Bounds on the spin states of an octahedral d⁵ complex

The cluster has seven orbitals and nine electrons, with model parameters in eV:
- ion A: orbitals xz, yz, xy, z² and x²−y² at ε = −10, with z² and x²−y² raised by 1.5; U = 3, J = 0.5
- ligand L: orbitals z² and x²−y² at ε = 0; no interaction
Each atom has Σ εᵢnᵢ + U Σ nᵢ↑nᵢ↓, plus Kanamori's (U − 5J/2)nᵢnⱼ − 2J Sᵢ·Sⱼ + J(c†ᵢ↑c†ᵢ↓cⱼ↓cⱼ↑ + h.c.) for each pair of its orbitals. The hopping −t Σσ (c†ᵢσ cⱼσ + h.c.) has t = 1.36 for A(z²)–L(z²) and A(x²−y²)–L(x²−y²). Ligand orbitals are named after the d orbitals whose symmetry they share.

E(S) is this finite model's lowest energy with total spin S, measured from −32 eV, the rounded minimum without hopping. Which spin is lowest, and how much of the Hilbert space does a proof need?

Bounds are rounded outwards (lower ones down, upper ones up, after a tiny safety margin that can shift even round values). Unless stated otherwise, differences and percentages come from the printed numbers.

Write n(s) for an atom with n electrons and spin s. The atomic multiplets used below are
- A: 5(5/2) at −32; 5(3/2) at −30.581; 5(1/2) at −30.245; 6(2) at −31 and −29.5; 6(1) at −30.137, −29 and −28.186; 6(0) at −29.137; 7(3/2) at −28.5 and −27; 7(1/2) at −27
- L: 0 for any filling

Sort the states of spin S into classes by the multiplet on each atom. If a state's parts have lengths xₖ, then ⟨H⟩ ≥ Σ fₖxₖ² − 2Σ τₖₗxₖxₗ, where fₖ is class k's atomic energy and τₖₗ, for l < k, is the norm of the hopping between two classes. So this comparison matrix's lowest eigenvalue bounds E(S) from below. H also conserves the parity of the electron count in each of {A(z²), L(z²)}, {A(x²−y²), L(x²−y²)}, A(xz), A(yz) and A(xy), so each parity sector can have its own matrix, and E(S) is at least the least of their bounds. Numerically a lowest state lies in (even, even, even, even, odd) for S = 1/2, (even, odd, even, odd, odd) for S = 3/2 and (odd, odd, odd, odd, odd) for S = 5/2. There the matrix has 20 classes for S = 1/2, 10 classes for S = 3/2 and three classes for S = 5/2, of which the table lists the main ones.

class | A L | f | τ to earlier rows, S = 1/2 | τ to earlier rows, S = 3/2 | τ to earlier rows, S = 5/2 | x² at the bound, S = 1/2 | true weight
1 | 5(5/2) 4(0) | 0 | no such state | no such state | – | – | –
2 | 6(2) 3(1/2) | 1 | no such state | – | no such state | – | –
3 | 5(3/2) 4(0) | 1.419 | no such state | 1.50 to 2 | no such state | – | –
4 | 5(1/2) 4(0) | 1.755 | – | no such state | no such state | 0.243 | 0.266
5 | 6(1) 3(1/2) | 1.863 | 2.32 to 4 | no such state | no such state | 0.418 | 0.440
6 | 6(2) 3(1/2) | 2.5 | no such state | no such state | 1.92 to 1 | – | –
7 | 6(0) 3(1/2) | 2.863 | 1.34 to 4 | no such state | no such state | 0.089 | 0.073
8 | 6(1) 3(1/2) | 3 | no such state | 1.50 to 3 | no such state | – | –
9 | 7(3/2) 2(1) | 3.5 | 2.18 to 5 | no such state | no such state | 0.095 | 0.103
10 | 6(1) 3(1/2) | 3.814 | no such state | 0.973 to 3 | no such state | – | –
11 | 7(1/2) 2(0) | 5 | 1.64 to 5, 1.34 to 7 | no such state | no such state | 0.064 | 0.054
12 | 7(1/2) 2(1) | 5 | 0.668 to 5, 2.00 to 7 | no such state | no such state | 0.033 | 0.019
13 | 7(3/2) 2(0) | 5 | no such state | 1.86 to 2, 1.36 to 8, 1.14 to 10 | no such state | – | –
14 | 7(3/2) 2(1) | 5 | no such state | 0.833 to 2, 1.39 to 8, 0.849 to 10 | no such state | – | –
the rest | … | … | … | … | … | 0.058 | 0.045

With their entries unrounded, the whole matrices' lowest eigenvalues are at least −2.107, −1.591 and −1.164. Next, keep all states below a cut in f. Alone they give an upper bound. Keeping their coupling to the rest, whose own block is replaced by floors from its comparison matrix, gives a lower bound. For S = 1/2 the cuts keep 0, 45, 277, 455 and 487 of 490 states. The last row is a verified diagonalization, and the others took 1.4 s in all.

method | E(1/2) | E(3/2) | E(5/2)
classes by charge alone | ≥ −2.429 | ≥ −2.072 | ≥ −1.780
classes by multiplet | ≥ −2.341 | ≥ −1.591 | ≥ −1.164
classes by multiplet and parity | ≥ −2.107 | ≥ −1.591 | ≥ −1.164
cut at 1 eV | ≥ −2.107 | ≥ −1.591 | [−1.164, 0.001]
cut at 3 eV | [−2.107, −0.776] | [−1.591, −0.306] | [−1.164, −1.043]
cut at 6 eV | [−2.074, −1.755] | [−1.334, −1.245] | [−1.164, −1.043]
cut at 10 eV | [−1.936, −1.899] | [−1.334, −1.290] | [−1.164, −1.163]
cut at 16 eV | [−1.936, −1.928] | [−1.334, −1.333] | [−1.164, −1.163]
all states | [−1.9360, −1.9359] | [−1.3332, −1.3331] | [−1.1632, −1.1631]

For S = 1/2 the multiplet bound in the sector shown misses the last row's upper end by 0.1711 eV, or 8.8% of |E(1/2)|, which measures the gain from hopping. Making the true state's couplings between classes all negative accounts for 5% of the unrounded slack; that part is interference around loops of classes. The ground state is a doublet, and the quartet is 602.7 to 602.9 meV higher. Given its upper bound, the rows down to classes by multiplet already exclude the other spins shown.

With every hopping scaled, the bound by multiplet and parity and a numerical eigenvector give these brackets.

factor | E(1/2) | E(3/2) | E(5/2) | width/|E(1/2)|
0.25 | [1.0790, 1.0878] | [0.6991, 0.7053] | [−0.09048, −0.09047] | –
0.5 | [0.135, 0.179] | [0.087, 0.136] | [−0.34170, −0.34169] | –
1.5 | [−4.603, −4.260] | [−3.576, −3.030] | [−2.21418, −2.21417] | 8.1%
2 | [−7.232, −6.701] | [−5.695, −4.844] | [−3.37813, −3.37812] | 7.9%